Density-matrix bounds for the mercaptomethyl anion (H₂CSH⁻) as its C–H bonds stretch, (6e, 6o)

The model geometry is Cs, with these bond lengths in Å: C–S 1.76; C–H1, C–H2 1.10; S–H3 1.39. Angles: H1–C–S 110°, H3–S–C 105°. Dihedral: H1–C–S–H3 119°. From there C–H1 and C–H2 are set to r = 0.9, 1.1, 1.3, 1.6, 1.9, 2.2 and 2.8 Å, the pieces moving rigidly. At each point H is the Coulomb Hamiltonian of 6 electrons in the 6 natural orbitals of a ¹A′ CASSCF/def2-SVP solution, with 10 inner orbitals (8 a′, 2 a″) kept full. This finite model is defined by its integrals in double precision, and its lower bounds say nothing about the continuum.

Orbitals at 1.1 Å (Cs labels; main atomic weights):
1 (a′): σ(C–H); H1/H2 1s 41%, C 2p 28%, C 2s 19%
2 (a″): σ(C–H); C 2p 50%, H1/H2 1s 50%
3 (a′): σ(S–H3); H3 1s 45%, S 3p 40%
4 (a′): σ*(S–H3); H3 1s 46%, S 3p 38%
5 (a′): σ*(C–H); H1/H2 1s 46%, C 2s 28%
6 (a″): σ*(C–H); H1/H2 1s 47%, C 2p 43%

E(r) is H's lowest singlet eigenvalue, in millihartree (mEh) from −436.888 hartree. The correlation energy will mean its depth below the restricted Hartree–Fock solution of H that is reached from Φ, the closed-shell determinant of these orbitals with most weight in that state. How do the lower bounds hold up along this path, and do MP2 or coupled cluster fall below them?

Energy bounds are rounded outwards (lower ones down, upper ones up), and MP2, CCSD and CCSD(T) energies towards E. The bounds' gaps, and the percentages that follow, come from the printed numbers.

⟨H⟩ is linear in the one- and two-electron density matrices (the moments), so its minimum under conditions that every state obeys is a lower bound, here certified in interval arithmetic. The minimizing moments are called the optimum. With annihilators a, occupations n = a†a and their total N, ⟨B†B⟩ ≥ 0 for any linear combination B of monomials aa (D), a†a† (Q) or a†a (G). For aaa (T1) or a†aa (T2), the three-electron terms cancel in ⟨B†B + BB†⟩ ≥ 0. The moments are spin-invariant, and obey the sum rules ⟨X(N − 6)⟩ = ⟨XS_z⟩ = 0 for X = 1 or a†a.

Full CI gives the trial state Ψ (¹A′), which is numerically exact, so the gaps below are the lower bounds' own slack.
r | natural occupations | weight of Φ | correlation energy | E ≤
0.9 Å | 1.99 1.99 1.97 0.03 0.01 0.01 | 0.98 | 41.8 | 31.761
1.1 Å | 1.98 1.98 1.97 0.03 0.02 0.02 | 0.97 | 50.6 | −50.358
1.3 Å | 1.98 1.97 1.96 0.04 0.03 0.03 | 0.95 | 61.4 | −25.837
1.6 Å | 1.98 1.92 1.92 0.10 0.06 0.03 | 0.91 | 82.1 | 51.315
1.9 Å | 1.97 1.84 1.83 0.21 0.12 0.02 | 0.83 | 109 | 112.729
2.2 Å | 1.97 1.75 1.69 0.35 0.21 0.02 | 0.73 | 141 | 149.926
2.8 Å | 1.97 1.55 1.39 0.64 0.43 0.03 | 0.51 | 209 | 186.052

Lower bounds, with each gap as a share of the correlation energy:
r | DQ | DQG | DQG+T1 | DQG+T1+T2
0.9 Å | −22.7 (130%) | 30.945 (2.0%) | 31.671 (0.22%) | 31.748 (0.031%)
1.1 Å | −110.0 (118%) | −51.526 (2.3%) | −50.515 (0.31%) | −50.375 (0.034%)
1.3 Å | −92.6 (109%) | −27.427 (2.6%) | −26.123 (0.47%) | −25.861 (0.039%)
1.6 Å | −27.8 (96%) | 48.74 (3.1%) | 50.705 (0.74%) | 51.271 (0.054%)
1.9 Å | 18.7 (86%) | 108.83 (3.6%) | 111.736 (0.91%) | 112.631 (0.090%)
2.2 Å | 33.4 (83%) | 144.75 (3.7%) | 148.633 (0.92%) | 149.748 (0.13%)
2.8 Å | −1.5 (90%) | 179.90 (2.9%) | 184.890 (0.56%) | 185.842 (0.10%)
mean seconds | 0.09 | 0.2 | 0.3 | 1.1

Next is the DQG optimum, uncertified. An eigenvalue is the least value of a condition's mean square over B with coefficients of norm 1 (– if above −10⁻⁵).
r | DQG gap | largest difference from Ψ's occupations | T1 eigenvalue | T2 eigenvalue | gap closed by T1
0.9 Å | 0.816 | 0.0007 | −0.0012 | −0.0019 | 89%
1.1 Å | 1.168 | 0.0016 | −0.0017 | −0.0027 | 87%
1.3 Å | 1.590 | 0.0031 | −0.0028 | −0.0047 | 82%
1.6 Å | 2.575 | 0.0070 | −0.0060 | −0.0083 | 76%
1.9 Å | 3.899 | 0.016 | −0.013 | −0.018 | 75%
2.2 Å | 5.176 | 0.022 | −0.021 | −0.034 | 75%
2.8 Å | 6.152 | 0.031 | −0.039 | −0.070 | 81%

At 1.1 Å, Ψ has the leading weights |222000⟩ 0.968, |220200⟩ 0.011, |112011⟩ 0.0072 (digits are occupations of that point's natural orbitals, in order). The DQG optimum violates T1, for example on orbitals 2 [σ(C–H)] and 5, 6 [σ*(C–H)]. Take B₁ = a₅↓a₅↑a₂↑ and B₂ = a₆↓a₆↑a₂↑ (braces are anticommutators).
rounded mean of | Ψ | DQG
{B₁†, B₁} = n₂↑n₅↑n₅↓ + (1−n₂↑)(1−n₅↑)(1−n₅↓) = 1 − n₂↑ − n₅↑ − n₅↓ + n₂↑n₅↑ + n₂↑n₅↓ + n₅↑n₅↓ | 0.0085 | 0.0097
{B₂†, B₂} = n₂↑n₆↑n₆↓ + (1−n₂↑)(1−n₆↑)(1−n₆↓) | 0.0023 | 0.0012
{B₁†, B₂} = [n₂↑ + (1−n₂↑)]a†₅↑a†₅↓a₆↓a₆↑ = a†₅↑a†₅↓a₆↓a₆↑ | 0.0042 | 0.0046
In the last column the cross term's size exceeds the Cauchy–Schwarz limit √(0.0097×0.0012) = 0.0034. For B = B₁ − 2B₂, ⟨B†B + BB†⟩ = 0.0097 + 4×0.0012 − 4×0.0046 = −0.0039, against 0.0009 in Ψ. Alone, this 2×2 block gives E ≥ −51.489, closing 3.2% of the gap.

That optimum also violates T2, for example on orbitals 1, 2 [σ(C–H)], 3 [σ(S–H3)] and 6 [σ*(C–H)]. Take B₁ = a†₂↓a₆↑a₁↑, B₂ = a†₁↓a₆↑a₂↑ and B₃ = a†₃↓a₆↑a₂↑.
rounded mean of | Ψ | DQG
{B₁†, B₁} = n₁↑(1−n₂↓)n₆↑ + (1−n₁↑)n₂↓(1−n₆↑) = n₂↓ − n₁↑n₂↓ + n₁↑n₆↑ − n₂↓n₆↑ | 0.0088 | 0.0100
{B₂†, B₂} = (1−n₁↓)n₂↑n₆↑ + n₁↓(1−n₂↑)(1−n₆↑) | 0.0024 | 0.0016
{B₃†, B₃} = n₂↑(1−n₃↓)n₆↑ + (1−n₂↑)n₃↓(1−n₆↑) | 0.0029 | 0.0012
{B₁†, B₂} = −[n₆↑ + (1−n₆↑)]a†₁↑a†₁↓a₂↓a₂↑ = −a†₁↑a†₁↓a₂↓a₂↑ | −0.0037 | −0.0043
{B₁†, B₃} = −[n₆↑ + (1−n₆↑)]a†₁↑a†₃↓a₂↓a₂↑ = −a†₁↑a†₃↓a₂↓a₂↑ | −0.0013 | −0.0011
{B₂†, B₃} = −[n₂↑n₆↑ − (1−n₂↑)(1−n₆↑)]a†₃↓a₁↓ = (1 − n₂↑ − n₆↑)a†₃↓a₁↓ | −0.0002 | −0.0007
For B = B₁ + 2B₂ + B₃, the last column gives ⟨B†B + BB†⟩ = 0.0100 + 4×0.0016 + 0.0012 − 4×0.0043 − 2×0.0011 − 4×0.0007 = −0.0046, against 0.0031 in Ψ. Alone, this 3×3 block gives E ≥ −51.489, closing 3.2% of the gap.

At 2.8 Å, where the DQG gap is largest in mEh, Ψ has the leading weights |222000⟩ 0.514, |211110⟩ 0.179, |220200⟩ 0.156. The DQG optimum violates T1, for example on orbitals 2, 3 [σ(C–H)] and 5 [σ*(C–H)]. Take B₁ = a₅↑a₃↓a₃↑ and B₂ = a₅↑a₂↓a₂↑.
rounded mean of | Ψ | DQG
{B₁†, B₁} = n₃↑n₃↓n₅↑ + (1−n₃↑)(1−n₃↓)(1−n₅↑) = 1 − n₃↑ − n₃↓ − n₅↑ + n₃↑n₃↓ + n₃↑n₅↑ + n₃↓n₅↑ | 0.222 | 0.194
{B₂†, B₂} = n₂↑n₂↓n₅↑ + (1−n₂↑)(1−n₂↓)(1−n₅↑) | 0.022 | 0.005
{B₁†, B₂} = [n₅↑ + (1−n₅↑)]a†₃↑a†₃↓a₂↓a₂↑ = a†₃↑a†₃↓a₂↓a₂↑ | 0.069 | 0.087
In the last column the cross term's size exceeds the Cauchy–Schwarz limit √(0.194×0.005) = 0.031. For B = B₁ − 2B₂, ⟨B†B + BB†⟩ = 0.194 + 4×0.005 − 4×0.087 = −0.134, against 0.034 in Ψ. Alone, this 2×2 block gives E ≥ 180.52, closing 10% of the gap.

That optimum also violates T2, for example on orbitals 2, 3 [σ(C–H)] and 5 [σ*(C–H)]. Take B₁ = a†₂↓a₅↓a₃↑ and B₂ = a†₃↓a₅↓a₂↑.
rounded mean of | Ψ | DQG
{B₁†, B₁} = (1−n₂↓)n₃↑n₅↓ + n₂↓(1−n₃↑)(1−n₅↓) = n₂↓ − n₂↓n₃↑ − n₂↓n₅↓ + n₃↑n₅↓ | 0.231 | 0.195
{B₂†, B₂} = n₂↑(1−n₃↓)n₅↓ + (1−n₂↑)n₃↓(1−n₅↓) | 0.030 | 0.007
{B₁†, B₂} = −[n₅↓ + (1−n₅↓)]a†₃↑a†₃↓a₂↓a₂↑ = −a†₃↑a†₃↓a₂↓a₂↑ | −0.069 | −0.087
In the last column the cross term's size exceeds the Cauchy–Schwarz limit √(0.195×0.007) = 0.037. For B = B₁ + 2B₂, ⟨B†B + BB†⟩ = 0.195 + 4×0.007 − 4×0.087 = −0.125, against 0.075 in Ψ. Alone, this 2×2 block gives E ≥ 180.41, closing 8.3% of the gap.

MP2, CCSD (iterated from the CISD amplitudes) and CCSD(T) are floating-point values for the same H, on the restricted Hartree–Fock solution that Φ relaxes to. A value below a lower bound is marked with the first rung that shows it. A ? means that the printed bounds do not decide. Unmarked values lie above E.
r | HOMO–LUMO gap (hartree) | MP2 | CCSD | CCSD(T)
0.9 Å | 0.99 | 44.2 | 31.783 | 31.772
1.1 Å | 0.96 | −34.1 | −50.294 | −50.334
1.3 Å | 0.87 | −4.4 | −25.681 | −25.785
1.6 Å | 0.61 | 84.0 | 51.76 | 51.425
1.9 Å | 0.45 | 161.1 | 113.51 | 112.679 ?
2.2 Å | 0.34 | 214.7 | 150.41 | 148.82 < DQG+T1+T2
2.8 Å | 0.22 | 276.0 | 184.87 < DQG+T1 | 173.2 < DQG
CCSD(T) is below this H's exact energy at 2.2 Å and 2.8 Å, at 2.8 Å by at least 185.842 − 173.2 = 12.642 mEh (6.0% of the correlation energy). CCSD is below this H's exact energy at 2.8 Å, by at least 185.842 − 184.87 = 0.972 mEh (0.47% of the correlation energy).

One point's lower bound and another's upper bound enclose E(2.8 Å) − E(1.1 Å), which the trial energies put at 236.41.
conditions | at least | at most | width over that
DQG | 179.90 − (−50.358) = 230.258 | 186.052 − (−51.526) = 237.578 | 3.1%
DQG+T1 | 184.890 − (−50.358) = 235.248 | 186.052 − (−50.515) = 236.567 | 0.56%
DQG+T1+T2 | 185.842 − (−50.358) = 236.2 | 186.052 − (−50.375) = 236.427 | 0.096%
DQG proves that 1.1 Å is the lowest of these points in this orbital space, whereas DQ cannot rule out 1.3 Å.